Limits on short-range order in an alloy on the body-centred tetragonal lattice

The infinite body-centred tetragonal lattice consists of the integer points (x, y, z) with all three coordinates even or all odd, with metric R² = x² + y² + 3z². A fraction θ of the sites hold solute atoms (n = 1), and the rest host atoms (n = 0). Each symmetry class of pairs has a mean P = ⟨nᵢnⱼ⟩ and a Warren–Cowley parameter α = (P − θ²)/(θ − θ²).

class | R² | example | pairs per site
1 | 4 | (0,0,0) to (2,0,0) | 2
2 | 5 | (0,0,0) to (1,1,1) | 4
3 | 8 | (0,0,0) to (2,2,0) | 2
4 | 12 | (0,0,0) to (0,0,2) | 1

Bound α₄ from both sides, over all arrangements with (θ, α₁, α₂, α₃) = (2/5, 0.75, −0.15, 0.5), (2/5, 0.5, −0.6, 0.1), (1/2, −0.7, −0.15, 0.7), (1/2, −0.6, 0.05, 0.7) or (1/3, −0.25, −0.2, 0.7).

An inequality that holds in every state of a small cluster can be averaged over all the cluster's symmetry images. That makes it a linear constraint on the moments (θ, P₁, P₂, P₃, P₄) in any configuration, periodic or not. Below, a, b, c, … are the values on a cluster's sites, in order, and brackets give the classes of their pairs. Coexisting domains of periodic structures attain any weighted mean of their moments.

For (2/5, 0.75, −0.15, 0.5), P = (4 + 6α)/25.
Trivially P₁ ≥ 0, so α₁ ≥ −2/3. Let I be solute atoms only at (0,0,0), with periods (2,2,0), (2,−2,0), (0,0,2) (4-site cell, space group P4/mmm), with moments (1/4, 0, 0, 1/4, 1/4). Let II be solute atoms only where x − y ≡ 0 mod 4 (2-site cell, space group Cmmm), with moments (1/2, 0, 1/4, 1/2, 1/2). The mixture (2/5) I + (3/5) II attains it.
On the pair a (0,0,0), b (2,0,0) [in class 1], L₁ = ⟨b(1−a)⟩ = θ − P₁ ≥ 0.
P₁ = θ − L₁ ≤ 2/5, so α₁ ≤ 1. Let III be the pure host, with moments (0, 0, 0, 0, 0). Let IV be the pure solute, with moments (1, 1, 1, 1, 1). The mixture (3/5) III + (2/5) IV attains it.

Now fix α₁ = 0.75, so that P₁ = 17/50.
Trivially P₂ ≥ 0, so α₂ ≥ −2/3. Let V be solute atoms only where 2x + y ≡ 0 mod 5 (5-site cell, space group I4/m), with moments (1/5, 0, 0, 0, 1/5). Let VI be solute atoms only where x ≡ 0 mod 2 (2-site cell, space group P4/mmm), with moments (1/2, 1/2, 0, 1/2, 1/2). The mixture (1/50) III + (3/10) V + (17/25) VI attains it.
On the triangle a (0,0,0), b (2,0,0), c (1,1,1) [ab in class 1; ac, bc in 2], the integer N = a+b−c has ⟨N⟩ = θ and ⟨N²⟩ = 3θ + 2P₁ − 4P₂, so N(N−1) ≥ 0 gives L₂ = θ + P₁ − 2P₂ ≥ 0.
P₂ = (θ + P₁ − L₂)/2 ≤ 37/100, so α₂ ≤ 7/8. The mixture (27/50) III + (3/25) II + (17/50) IV attains it.

Now fix α₂ = −0.15, so that P₁ = 17/50 and P₂ = 31/250.
On (0,0,0), (2,0,0), (0,2,0) [ab, ac in 1; bc in 3], (b+c−a)(b+c−a−1) ≥ 0 gives L₃ = θ − 2P₁ + P₃ ≥ 0.
P₃ = 2P₁ + L₃ − θ ≥ 7/25, so α₃ ≥ 1/2. Let VII be solute atoms only where x − z ≡ 0 mod 4 (2-site cell, space group C2/m), with moments (1/2, 1/4, 1/4, 0, 0). The mixture (33/125) III + (6/25) VII + (54/125) VI + (8/125) IV attains it.
On (0,0,0), (2,2,0) [in class 3], L₄ = ⟨a(1−b)⟩ = θ − P₃ ≥ 0.
P₃ = θ − L₄ ≤ 2/5, so α₃ ≤ 1. The mixture (147/500) III + (3/25) II + (123/250) VI + (47/500) IV attains it.

Now fix α₃ = 0.5, so that P₁ = 17/50, P₂ = 31/250 and P₃ = 7/25.
Trivially P₄ ≥ 0, so α₄ ≥ −2/3. Let VIII be solute atoms only at (0,0,0), with periods (0,2,0), (4,0,0), (2,0,2) (4-site cell, space group Cmmm), with moments (1/4, 1/8, 0, 0, 0). Let IX be solute atoms only where z ≡ 0 mod 3 (3-site cell, space group I4/mmm), with moments (1/3, 1/3, 0, 1/3, 0). Let X be solute atoms only where z ≡ 0, 1 mod 4 (4-site cell, space group P4/nmm), with moments (1/2, 1/2, 1/4, 1/2, 0). The mixture (24/125) VIII + (39/125) IX + (18/125) VII + (44/125) X attains it.
On (0,0,0), (0,0,2) [in class 4], L₅ = ⟨b(1−a)⟩ = θ − P₄ ≥ 0.
P₄ = θ − L₅ ≤ 2/5, so α₄ ≤ 1. Let XI be solute atoms only where y ≡ 0, 1 mod 4 (4-site cell, space group Pmmn), with moments (1/2, 1/4, 1/4, 0, 1/2). The mixture (33/125) III + (6/25) XI + (54/125) VI + (8/125) IV attains it. These bounds on α₄ span 100% of a lone pair's range, −2/3 to 1.

For (2/5, 0.5, −0.6, 0.1), P = (4 + 6α)/25, so P₁ = 7/25, P₂ = 2/125 and P₃ = 23/125.
On the rhombus a (0,0,0), b (−1,−1,1), c (1,1,1), d (0,0,2) [ab, ac, bd, cd in 2; bc in 3; ad in 4], N = a+b+c+d has ⟨N⟩ = 4θ and ⟨N²⟩ = 4θ + 8P₂ + 2P₃ + 2P₄, so (N−1)(N−2) ≥ 0 gives L₆ = 1 − 4θ + 4P₂ + P₃ + P₄ ≥ 0.
P₄ = 4θ + L₆ − 1 − 4P₂ − P₃ ≥ 44/125, so α₄ ≥ 4/5. Let XII be solute atoms only where y ≡ 0 mod 3 (3-site cell, space group Immm), with moments (1/3, 1/6, 0, 0, 1/3). Let XIII be solute atoms only where x + y + z ≡ 0, 2 mod 5 (5-site cell, space group C2/m), with moments (2/5, 1/5, 1/20, 1/5, 1/5). The mixture (2/125) VIII + (63/125) XII + (3/25) XIII + (1/25) VII + (8/25) VI attains it.
P₄ = θ − L₅ ≤ 2/5, so α₄ ≤ 1. The mixture (1/75) V + (72/125) XII + (8/375) II + (16/375) XI + (26/75) VI attains it. These bounds on α₄ span 12% of a lone pair's range, −2/3 to 1. They rule out α₄ = 0.

For (1/2, −0.7, −0.15, 0.7), P = (1 + α)/4, so P₁ = 3/40, P₂ = 17/80 and P₃ = 17/40.
On a (1,1,−1), b (0,0,0), c (2,0,0), d (0,2,0), e (1,1,1) [bc, bd in 1; ab, ac, ad, be, ce, de in 2; cd in 3; ae in 4], N = a+b+c+d+e has ⟨N⟩ = 5θ and ⟨N²⟩ = 5θ + 4P₁ + 12P₂ + 2P₃ + 2P₄, so (N−2)(N−3) ≥ 0 gives L₇ = 3 − 10θ + 2P₁ + 6P₂ + P₃ + P₄ ≥ 0.
P₄ = 10θ + L₇ − 3 − 2P₁ − 6P₂ − P₃ ≥ 3/20, so α₄ ≥ −2/5. Let XIV be solute atoms only where x + y + z ≡ 0, 1 mod 4 (4-site cell, space group I4₁/amd), with moments (1/2, 0, 1/4, 1/2, 0). Let XV be solute atoms only where 3x − y ≡ 0, 2 mod 8 (4-site cell, space group Imma), with moments (1/2, 1/4, 1/8, 1/4, 1/2). The mixture (7/10) XIV + (3/10) XV attains it.
P₄ = θ − L₅ ≤ 1/2, so α₄ ≤ 1. The mixture (7/10) II + (3/10) XV attains it. These bounds on α₄ span 70% of a lone pair's range, −1 to 1.

For (1/2, −0.6, 0.05, 0.7), P = (1 + α)/4, so P₁ = 1/10, P₂ = 21/80 and P₃ = 17/40.
On (0,0,0), (1,1,1), (0,0,2) [ab, bc in 2; ac in 4], (a−b+c)(a−b+c−1) ≥ 0 gives L₈ = θ − 2P₂ + P₄ ≥ 0.
P₄ = 2P₂ + L₈ − θ ≥ 1/40, so α₄ ≥ −9/10. The mixture (1/40) III + (29/40) XIV + (3/20) VII + (3/40) X + (1/40) IV attains it.
P₄ = θ − L₅ ≤ 1/2, so α₄ ≤ 1. The mixture (7/160) III + (29/40) II + (3/20) XI + (3/80) VI + (7/160) IV attains it. These bounds on α₄ span 95% of a lone pair's range, −1 to 1.

For (1/3, −0.25, −0.2, 0.7), P = (1 + 2α)/9, so P₁ = 1/18, P₂ = 1/15 and P₃ = 4/15.
On the tetrahedron a (1,1,−1), b (0,0,0), c (2,0,0), d (1,1,1) [bc in 1; ab, ac, bd, cd in 2; ad in 4], N = a+b+c+d has ⟨N⟩ = 4θ and ⟨N²⟩ = 4θ + 2P₁ + 8P₂ + 2P₄, so (N−1)(N−2) ≥ 0 gives L₉ = 1 − 4θ + P₁ + 4P₂ + P₄ ≥ 0.
P₄ = 4θ + L₉ − 1 − P₁ − 4P₂ ≥ 1/90, so α₄ ≥ −9/20. Let XVI be solute atoms only where x + y + z ≡ 0 mod 4 (4-site cell, space group I4/mmm), with moments (1/4, 0, 0, 1/4, 0). Let XVII be solute atoms only where x + y + z ≡ 0 mod 3 (3-site cell, space group C2/m), with moments (1/3, 0, 1/12, 1/6, 0). The mixture (1/3) XVI + (1/3) XVII + (2/15) IX + (1/18) XIII + (13/90) XIV attains it.
P₄ = θ − L₅ ≤ 1/3, so α₄ ≤ 1. The mixture (28/45) I + (1/15) XII + (8/45) II + (4/45) XI + (2/45) VI attains it. These bounds on α₄ span 97% of a lone pair's range, −1/2 to 1.

The searches whose results were kept took 0.03 s, with candidate clusters and inequalities already listed.